Spectral gap of a quantum graph with 14 vertices and 21 wires

The wires are AB, BM, CF, CI, DN, EF, EG, FI, HK, IJ, IL, JL of length 1; AD, AK, BC, CK, DE, EH, FG, GL, HJ of length 2. The Hamiltonian is −d²/dx², with ψ continuous and outgoing slopes that add up to zero at each vertex, so λ₁ = 0. Bound the gap λ₂. Does an extra wire raise it or lower it?

Bounds are rounded outwards (lower ones down, upper ones up). Percentages and ratios come from the printed bounds.

Cutting BM or DN disconnects the graph, so rearrangement compares it only with an interval of the same length 30 (Nicaise): λ₂ ≥ π²/900 ≥ 0.0109.

From above, take ψ linear on each wire, with A = 11, B = 10, C = −2, D = 11, E = −3, F = −5, G = −6, H = −3, I = −6, J = −7, K = 2, L = −8, M = 11, N = 12.

wire | ℓ | ∫ψ′² | ∫ψ | ∫ψ²
AB | 1 | 1 | 21/2 | 331/3
AD | 2 | 0 | 22 | 242
AK | 2 | 81/2 | 13 | 98
BC | 2 | 72 | 8 | 56
BM | 1 | 1 | 21/2 | 331/3
CF | 1 | 9 | −7/2 | 13
CI | 1 | 16 | −4 | 52/3
CK | 2 | 8 | 0 | 8/3
DE | 2 | 98 | 8 | 194/3
DN | 1 | 1 | 23/2 | 397/3
EF | 1 | 4 | −4 | 49/3
EG | 1 | 9 | −9/2 | 21
EH | 2 | 0 | −6 | 18
FG | 2 | 1/2 | −11 | 182/3
FI | 1 | 1 | −11/2 | 91/3
GL | 2 | 2 | −14 | 296/3
HJ | 2 | 8 | −10 | 158/3
HK | 1 | 25 | −1/2 | 7/3
IJ | 1 | 1 | −13/2 | 127/3
IL | 1 | 4 | −7 | 148/3
JL | 1 | 1 | −15/2 | 169/3
all | 30 | 302 | −1/2 | 3884/3

With its mean removed, λ₂ ≤ 302/(3884/3 − (−1/2)²/30) = 36240/155359 ≤ 0.2333.

On all such functions, ∫ψ′² − 0.21∫ψ² has the diagonal (1.65, 2.22, 2.58, 1.65, 2.58, 3.15, 1.65, 1.65, 3.72, 2.22, 1.65, 2.22, 0.93, 0.93) and the off-diagonals −1.035 for ℓ = 1 and −0.57 for ℓ = 2. Of its pivots 1.65, 1.57, 2.37, 1.36, 2.34, 2.22, 0.707, 1.29, 1.29, 0.699, −6.70, 2.51, 0.206, 0.131, one is negative, so these functions' gap exceeds 0.21. The rest of a general ψ vanishes at the vertices, adds its energy without a cross term, and costs at least π²/4. By Cauchy–Schwarz, 1/λ₂ ≤ 1/0.21 + 4/π², so λ₂ ≥ 0.1935. Dividing the wires into equal elements, the same two arguments give:

length | nodes | lower | upper | width/upper | time
1 | 23 | 0.2198 | 0.2249 | 2.3% | 2 ms
1/2 | 53 | 0.2205 | 0.2218 | 0.59% | 3 ms
1/4 | 113 | 0.22068 | 0.22100 | 0.14% | 9 ms
1/8 | 233 | 0.220727 | 0.220805 | 0.035% | 40 ms

On a wire of length ℓ, a solution of energy k² is fixed by its end values, which allows an exact count. The number of levels below k² is Σ⌊kℓ/π⌋ plus the number of negative Gaussian pivots of the vertex matrix with diagonal Σ cot kℓ and off-diagonals −1/sin kℓ.

Here every kℓ is below π, so only the pivots count.

k | pivots, A to N | count
0.46983 | 3.43, 3.25, 4.93, 2.77, 4.85, 4.58, 1.30, 2.48, 1.63, −1.30, 42.0, 4.39, 0.304, 2.2×10⁻⁵ | 1
0.46984 | 3.43, 3.25, 4.93, 2.77, 4.85, 4.58, 1.30, 2.48, 1.63, −1.30, 41.9, 4.39, 0.303, −0.00017 | 2

The count alone gives 0.2207402 ≤ λ₂ ≤ 0.2207497, and its lower bound is 20 times the first one.

An extra wire adds both a connection and some length. The same count is repeated for four of the 91 pairs of vertices, starting where the trial ψ differs most.

added | ℓ | trial ψ at its vertices | new λ₂ ≥ | new λ₂ ≤ | change of midpoint
LN | 1 | −8, 12 | 0.27083 | 0.27084 | +23%
LN | 3 | −8, 12 | 0.25374 | 0.25375 | +15%
LN | 8 | −8, 12 | 0.11523 | 0.11525 | −48%
HN | 1 | −3, 12 | 0.24665 | 0.24667 | +12%
HN | 3 | −3, 12 | 0.23099 | 0.23100 | +4.6%
HN | 8 | −3, 12 | 0.11038 | 0.11039 | −50%
EK | 1 | −3, 2 | 0.22488 | 0.22489 | +1.9%
EK | 3 | −3, 2 | 0.22278 | 0.22279 | +0.92%
EK | 8 | −3, 2 | 0.15248 | 0.15249 | −31%
CH | 1 | −2, −3 | 0.22018 | 0.22019 | −0.25%
CH | 3 | −2, −3 | 0.21798 | 0.21799 | −1.3%
CH | 8 | −2, −3 | 0.14646 | 0.14647 | −34%

Among these, the largest rise is 23%, for LN of length 1, and the largest fall is 50%, for HN of length 8.